Quantum bond vibrations in a C₁₀H₁₀⁻ skeleton with one eight-membered ring

In a Su–Schrieffer–Heeger model without Coulomb terms, 11 π electrons in all, each of spin ½, move on 10 carbon atoms, bonded along 1–2–3–4–5–6–7–8–9–2, 7–10. The one-electron matrix h has −t on each of the 10 bonds, and each t is the coordinate of its own untruncated oscillator, with the potential (t − 1)²/κ and the quantum ω. In units of an unstrained bond's hopping, κ = 0.4 and ω = 0.2. Enclose the ground energy E, counted from the free oscillators' zero-point energy.

Bounds are rounded outwards (lower ones down, upper ones up), and both terms of a bond's energy are rounded so as to lower it. The tables' gaps come from the printed numbers.

At t = 1, det(x + h) = (x⁵ − 2x⁴ − 3x³ + 6x² − 1)(x⁵ + 2x⁴ − 3x³ − 6x² + 1). The occupied Hückel levels are −2.139, −1.705, −1.460, −0.490, −0.383, 0.383, the last singly, which give −11.971. A Lewis structure that doubles 1–2, 3–4, 5–6, 7–10, at t = 1.4, gives E ≤ −4·2.4 = −9.6.

At any geometry the electrons' energy is at least −tr|X| + μ, with X = h − μ, and tr|X| ≤ tr(A + XA⁻¹X)/2 for every matrix A > 0. That is quadratic in the t's, so H lies above a set of softened harmonic oscillators. For μ = 0 and a diagonal A, each atom adds −A/2. A bond gains −ct², with c the mean of 1/A on its two atoms, and its ground energy is −c/(1 − κc) + (ω/2)(√(1 − κc) − 1).
A = 1.8, as in McClelland's bound, gives E ≥ −10·0.9 − 10(0.7143 + 0.0119) = −16.262. Better, take A = 1.3 on the two atoms with one bond, 1.8 on the six atoms with two bonds and 2.2 on the two atoms with three bonds:
two bonds of type 1–3: c = 175/286, 1 − κc = 108/143, energy −0.8102 − 0.0131
four bonds of type 2–2: c = 5/9, 1 − κc = 7/9, energy −0.7143 − 0.0119
four bonds of type 2–3: c = 50/99, 1 − κc = 79/99, energy −0.633 − 0.0107
So E ≥ −(2·1.3 + 6·1.8 + 2·2.2)/2 − 2·0.8233 − 4·0.7262 − 4·0.6437 = −16.0262.

From above, relaxing the bonds to t = 1 + κp, with p the bond order, moves the levels to −2.63, −2.09, −1.84, −0.71, −0.50, 0.50, at an elastic cost of 1.540. From the unrounded levels, that determinant gives E ≤ −13.496, and mixing in states with one phonon and one electron–hole pair gives E ≤ −13.540 (30 ms). The tables give upper minus lower bound relative to the upper bound's gain over Hückel, here 1.569. The choice A = |X|, with μ at the Fermi level, makes the inequality exact at one geometry, but here μ lies on the half-filled level, so |X| is singular. The first two rows are worked above, and the last bound is a separate certificate with a full matrix A.
A | E ≥ | gap
a number | −16.262 | 173%
by number of bonds | −16.0262 | 158%
optimized (10 ms) | −13.894 | 23%

The optimized A leaves frequencies of 0.58, 0.62, 0.63, 0.68, 0.70, 0.76, 0.79, 0.86, 0.88, 0.89 times ω. Against the determinant it loses 0.398, 34% of that in the potential's minimum and 66% in zero-point energy, while the phonon admixture gains 0.044. Uncertified:
bonds | relaxed t | mean t in the lower bound
1–2, 7–10 | 1.31 | 1.30
2–3, 6–7 | 1.20 | 1.18
2–9, 7–8 | 1.14 | 1.16
3–4, 5–6 | 1.26 | 1.27
4–5 | 1.24 | 1.22
8–9 | 1.35 | 1.32

one change | range of relaxed t | E ≥, optimized A | E ≤ | gap
ω = 0.03 | as above | −13.629 | −13.504 | 8.2%
ω = 0.3 | as above | −14.017 | −13.559 | 29%
ω = 0.5 | as above | −14.236 | −13.591 | 40%
ω = 1 | as above | −14.707 | −13.654 | 63%
κ = 0.1 | 1.04 to 1.08 | −12.506 | −12.362 | 37%
κ = 0.2 | 1.08 to 1.17 | −12.979 | −12.754 | 29%
κ = 0.3 | 1.11 to 1.26 | −13.440 | −13.147 | 25%
κ = 1.2 | 1.34 to 2.10 | −17.480 | −16.717 | 16%
κ = 1.5 | 1.39 to 2.39 | −18.833 | −17.922 | 15%